Delsarte–Yudin and Cohn–Woo three-point bounds for 18 particles on the sphere S² with the logarithmic repulsion −ln r

N = 18 classical particles lie on the unit sphere in ℝ³, and r is the chord between two. The energy E sums −ln r over all 153 pairs, and E₀ is its minimum.

Bounds are rounded outwards (lower ones down, upper ones up). The percentages that pairs and triples leave or close come from the printed bounds, and shares of the slack are rounded so that they add up.

With t = x·y = 1 − r²/2, a pair has f(t) = −½ ln(2 − 2t). The zonal polynomials of S² are P₁ = t, P₂ = (3t² − 1)/2, P₃ = (5t³ − 3t)/2, P₄ = (35t⁴ − 30t² + 3)/8, P₅ = (63t⁵ − 70t³ + 15t)/8, P₆ = (231t⁶ − 315t⁴ + 105t² − 5)/16, P₇ = (429t⁷ − 693t⁵ + 315t³ − 35t)/16, … By the addition theorem, each structure factor S_k = 1 + (1/9) Σ_pairs P_k(t) is a sum of squares. For h = Σ c_k P_k,
E = 162 c₀ − 9 h(1) + Σ_pairs (f − h) + 9 Σ_(k≥1) c_k S_k,
so E₀ ≥ 162 c₀ − 9 h(1) if h ≤ f and c₁, c₂, … ≥ 0.

Where should h touch f? The uniform moments are ⟨t^j⟩ = 0, 1/3, 0, 1/5, 0, 1/7, 0, … If S₁ to S_m vanished, a particle's 17 partners would have Σ t^j = 18⟨t^j⟩ − 1 = −1, 5, −1, 13/5, −1, 11/7, −1, … up to j = m. Rule m, the Gauss or Radau quadrature for these sums, puts w partners at each root t of a polynomial. As f's derivatives are nonnegative, its Hermite interpolant there is an h ≤ f. Each has c_k ≥ 0, and proves E₀ ≥ 9 Σ w f. The last column is the rule's own 1 + Σ w P_(m+1)(t), which no real configuration can make negative. All entries are calculated from the unrounded t and w.
m | polynomial | t (w) | f(t) | lower bound | S_(m+1)
1 | 17t + 1 | −1/17 (17) | −0.3752 | −57.4 | −7.4
2 | (t + 1)(4t − 1) | −1 (4.2), 1/4 (12.8) | −0.6931, −0.2027 | −49.56 | −7.5
3 | 7t² + t − 2 | −0.611 (8.3), 0.468 (8.7) | −0.5849, −0.03116 | −46.14 | −4.5
4 | (t + 1)(5t² − t − 1) | −1 (1.8), −0.358 (8.39), 0.558 (6.81) | −0.6931, −0.4997, 0.06194 | −45.141 | −3.8
5 | 15t³ + 5t² − 7t − 1 | −0.809 (4.26), −0.135 (7.15), 0.610 (5.59) | −0.6428, −0.4099, 0.1246 | −44.757 | −1.3
6 | (t + 1)(35t³ + 5t² − 15t − 1) | −1 (0.75), −0.698 (4.46), −0.066 (6.48), 0.621 (5.3) | −0.6931, −0.6113, −0.3785, 0.1387 | −44.7030 | 2.1
At m = 7, 35t⁴ + 70t³ − 30t − 3 has a root outside (−1, 1). Rule 6 has S₈ = 6.0, S₉ = −1.8, S₁₀ = −0.20, S₁₁ = 0.53, S₁₂ = 0.90. Imposing S_k ≥ 0 up to k = 22 gives −44.6908.

For an explicit h of degree 6, round the nodes to −1, −0.7, −0.7, −0.1, −0.1, 0.6, 0.6 (doubled where h is tangent). Calculated unrounded and shown to 6 decimals, f's divided differences are
order 0: −0.693147, −0.611888, −0.611888, −0.394229, −0.394229, 0.111572, 0.111572
order 1: 0.270865, 0.294118, 0.362765, 0.454545, 0.722572, 1.25
order 2: 0.077509, 0.114412, 0.152967, 0.382895, 0.753468
order 3: 0.041003, 0.064258, 0.176868, 0.52939
order 4: 0.025839, 0.086623, 0.271171
order 5: 0.03799, 0.141961
order 6: 0.064982
h = −0.693147 + 0.270865(t + 1) + 0.077509(t + 1)(t + 0.7) + 0.041003(t + 1)(t + 0.7)² + 0.025839(t + 1)(t + 0.7)²(t + 0.1) + 0.03799(t + 1)(t + 0.7)²(t + 0.1)² + 0.064982(t + 1)(t + 0.7)²(t + 0.1)²(t − 0.6)
= −0.346673 + 0.497873t + 0.237659t² + 0.161186t³ + 0.177897t⁴ + 0.167953t⁵ + 0.064982t⁶
= −0.222591 + 0.666565 P₁ + 0.291039 P₂ + 0.13912 P₃ + 0.060916 P₄ + 0.021327 P₅ + 0.004501 P₆.
Here f − h = (t + 1)(t + 0.7)²(t + 0.1)²(t − 0.6)² f⁽⁷⁾(ξ)/5040 ≥ 0, h(1) = 0.96088 and E₀ ≥ −44.708.

Could real particles follow rule 6? Call its shells A, B, C, D. The polynomials ℓ_a = Σ ℓ_ak P_k that are 1 on shell a and 0 on the others are −0.0417 − 0.375 P₁ − 0.2083 P₂ − 0.875 P₃, 0.4262 + 0.0151 P₁ + 1.1775 P₂ + 1.5886 P₃, 0.184 − 0.5997 P₁ − 1.7695 P₂ − 0.9858 P₃, 0.4315 + 0.9596 P₁ + 0.8003 P₂ + 0.2722 P₃. Sums of their products would be uniform averages, so a pair in shell c, at t, would carry 18 Σ ℓ_ak ℓ_bk P_k(t)/n_k − ℓ_a(1)δ_bc − ℓ_b(1)δ_ac triangles with the other sides a and b, where n_k = 1, 3, 5, 7 counts harmonics. The table uses the unrounded t and ℓ, and takes each triangle on one of its sides.
ab on c | Gram determinant | count
AA on A | −4 | 0.375
AB on A | −2.884 | −0.802
AC on A | −1.136 | 0.793
AD on A | −0.144 | −0.616
BB on A | −1.95 | 1.771
BC on A | −0.584 | −2.008
BD on A | −0.006 | 5.504
CC on A | −0.017 | 7.225
CD on A | −0.308 | 0.473
DD on A | −1.543 | −0.058
BB on B | −1.143 | −0.717
BC on B | −0.043 | 2.096
BD on B | 0.245 | 1.788
CC on B | 0.498 | 2.199
CD on B | 0.18 | 2.526
DD on B | −0.798 | 0.064
CC on C | 0.986 | 1.492
CD on C | 0.611 | 1.641
DD on C | 0.173 | 1.868
DD on D | 0.322 | 1.974
The count is negative for AB on A, AD on A, BC on A, DD on A and BB on B. The count is positive, although a negative determinant forbids the triangle, for AA on A, AC on A, BB on A, BD on A, CC on A, CD on A, BC on B and DD on B.

For three distinct particles x, y, z let u = x·y, v = x·z, p = y·z − uv and q = (1 − u²)(1 − v²). The zonal polynomials of the azimuths about x become Q₀ = 1, Q₁ = p, Q₂ = 2p² − q, Q₃ = 4p³ − 3pq, Q₄ = 8p⁴ − 8p²q + q², Q₅ = 16p⁵ − 20p³q + 5pq², … Averaged over triples, M_k[i, j] = 16⟨u^i v^j Q_k⟩ + ⟨u^(i+j) (1 − u²)^k⟩ is positive semidefinite, by the same addition theorem, and the Gram determinant requires q ≥ p². A semidefinite program adds this up to total degree D, and interval arithmetic verifies its bound.
D | moments | nearest shells t (w) with w > 0.06, uncertified | lower bound | seconds
12 | 101 | …, −0.3 (0.4), −0.2 (3.1), 0.04 (3.6), 0.58 (0.4), 0.63 (4.7) | −44.6890 | 0.9
14 | 146 | …, −0.24 (3), 0.01 (3.9), 0.34 (0.3), 0.61 (3.6), 0.67 (1.5) | −44.6763 | 3.2
16 | 203 | …, −0.2 (3.3), 0.04 (3.2), 0.48 (0.7), 0.63 (4.1), 0.69 (0.5) | −44.6677 | 12

The best of 1000 numerical descents has, numerically, the point group D4d, 3 kinds of site (8 + 8 + 2) and the Delaunay coordinations 4 (×2), 5 (×8), 6 (×8), with t from −1 to 0.675. Its verified energy gives −44.6677 ≤ E₀ ≤ −44.6502. Random positions average −29.55, so the correlation energy (the amount that the upper bound saves) is 15.10. Pairs alone leave 0.27% of the correlation energy. Triples close 4.4% of that at D = 12, 35.7% at D = 14 and 56.9% at D = 16, leaving 0.12%.

At D = 14 the gain over pairs (uncertified) falls to 93% without q ≥ p², 93% without M₀, under 1% without M₁, 27% without M₂, 27% without M₃, 92% without M₄ and 92% without M₅. These tests don't cover the other constraints. At D = 16, S₁ to S₁₀ are 0, 0.00050, 0, 0.0016, 0, 0.047, 3.2, 3.0, 0.45, 0 in the relaxed optimum (where 0 means under 10⁻⁴) and 0, 1.1×10⁻⁵, 0, 0.0082, 0.0019, 0.067, 3.5, 2.1, 0.56, 0.68 in the trial. On the trial, the certificate's slack comes from penalized triangles (63%), the S_k (18%), M₁ (7%) and smaller terms (12%). No pair's slack can exceed the gap, so interval bounds on it show that a ground state has every r ≥ 0.42.